Two bosons and an impurity in a one-dimensional trap

Two identical bosons A of mass 3 and an atom B of mass 4 move on a continuous line, each in a harmonic trap with ħ = ω = 1. Pairs repel by gδ(x − x′), with g(AA) = 3 and g(AB) = 0.5. E is the lowest level of odd parity of the internal motion, without the centre of mass's ½.

Bounds are rounded outwards (lower ones down, upper ones up). Gaps come from the printed numbers.

In mass-scaled coordinates this is a plane oscillator, where a pair of reduced mass μ makes a δ line of strength γ = g√μ: 3√(3/2) = 3.6742 for AA and 0.5√(12/7) = 0.65465 for AB. Each ordering fills a wedge of angle φ, with cos²φ = (3/2) × (12/7)/3² = 2/7 (57.69°) for AAB and cos²φ = (12/7) × (12/7)/4² = 9/49 (64.62°) for ABA. Free levels are 2, 4, 4, 6, 6, 6, 8, 8, …, and hard cores on all three pairs give 1 + 180°/57.69° in AAB, so 2 ≤ E ≤ 4.121.

In the free state with (1, 0) quanta along and across AA, √π V = 3.6742 + 2 × 0.65465 × 2/7 ≈ 4.048, so first order estimates 2 + 4.048/√π = 4.284, beyond even the hard-core value.

Weinstein weakens each line by letting it act on only n Hermite modes. With G their free resolvent, each negative eigenvalue of 1/γ + G(ε) is a level lifted above ε. Take ε = 2.99 and the mode x exp(−x²/2), which leaves 1.49 for the motion across. On one line G = Γ(−0.495)/2Γ(0.005) = −0.00889. Between lines whose directions differ by θ, √π G = Σⱼ C(2j, j) 4⁻ʲ cos²ʲ⁻¹θ (cos²θ − 2j sin²θ)/(2j + 2 − ε):
AA and AB, θ = 57.69°: √(2/7) × [−1/0.99 − (4/7)/1.01 − (27/98)/3.01 − (5/49)/5.01 − (95/2744)/7.01 + …], so the whole series gives G = −0.51098
AB and the other AB, θ = 180° − 64.62°: −√(9/49) × [−1/0.99 − (71/98)/1.01 − (4077/19208)/3.01 − 0.0497/5.01 − 0.0108/7.01 + …], so G = 0.43757.
On AA and the normalized sum of the AB modes (whose coupling to AA gains √2), 1/γ + G = [[0.27217 − 0.00889, −0.72263], [−0.72263, 1.52753 − 0.00889 + 0.43757]], with eigenvalues −0.0032 and 2.22. Of one free level under 2.99, none can stay, so E ≥ 2.99. At 3.04, [[0.307, −0.715], [−0.715, 1.998]] lifts zero of one, too few.

Rayleigh–Ritz with polynomials in each wedge's polar coordinates gives upper bounds. Gaps are relative to the shift from 2, about 1.02.
n | trial functions | lower | upper | gap | time
1 | 4 | 2.99 | 3.30 | 30% | 50 ms
2 | 12 | 3.0215 | 3.0259 | 0.43% | 80 ms
4 | 40 | 3.02370 | 3.02398 | 0.027% | 90 ms
8 | 84 | 3.023937 | 3.023976 | 0.0038% | 0.13 s
16 | 180 | 3.0239691 | 3.0239751 | 0.00059% | 0.22 s
32 | 288 | 3.02397409 | 3.02397508 | 9.7×10⁻⁵% | 0.53 s
So 3.02397409 ≤ E ≤ 3.02397508. Eight modes give 2.157 without AA (whose trial ⟨V⟩ is 0.269) and 2.735 without AB (whose trial ⟨V⟩ is 0.215).

The same methods enclose the other low levels of this symmetry.
level | free | bounds (lower at n = 8) | all cores hard
second | 4 | [4.94269, 4.94283] | 3 + 180°/57.69° ≈ 6.120 in AAB
third | 4 | [4.975429, 4.975434] | 1 + 360°/64.62° ≈ 6.571 in ABA
fourth | 6 | [6.609475, 6.609476] | 1 + 360°/57.69° ≈ 7.240 in AAB
fifth | 6 | [6.88311, 6.88345] | 5 + 180°/57.69° ≈ 8.120 in AAB
sixth | 6 | [6.937115, 6.937118] | 3 + 360°/64.62° ≈ 8.571 in ABA

Scaling all couplings:
g(AA), g(AB) | lower at n = 16 | upper
0.3, 0.05 | 2.2036660 | 2.2036662
1.5, 0.25 | 2.7030389 | 2.7030412
6, 1 | 3.360792 | 3.360803
30, 5 | 3.9181457 | 3.9181558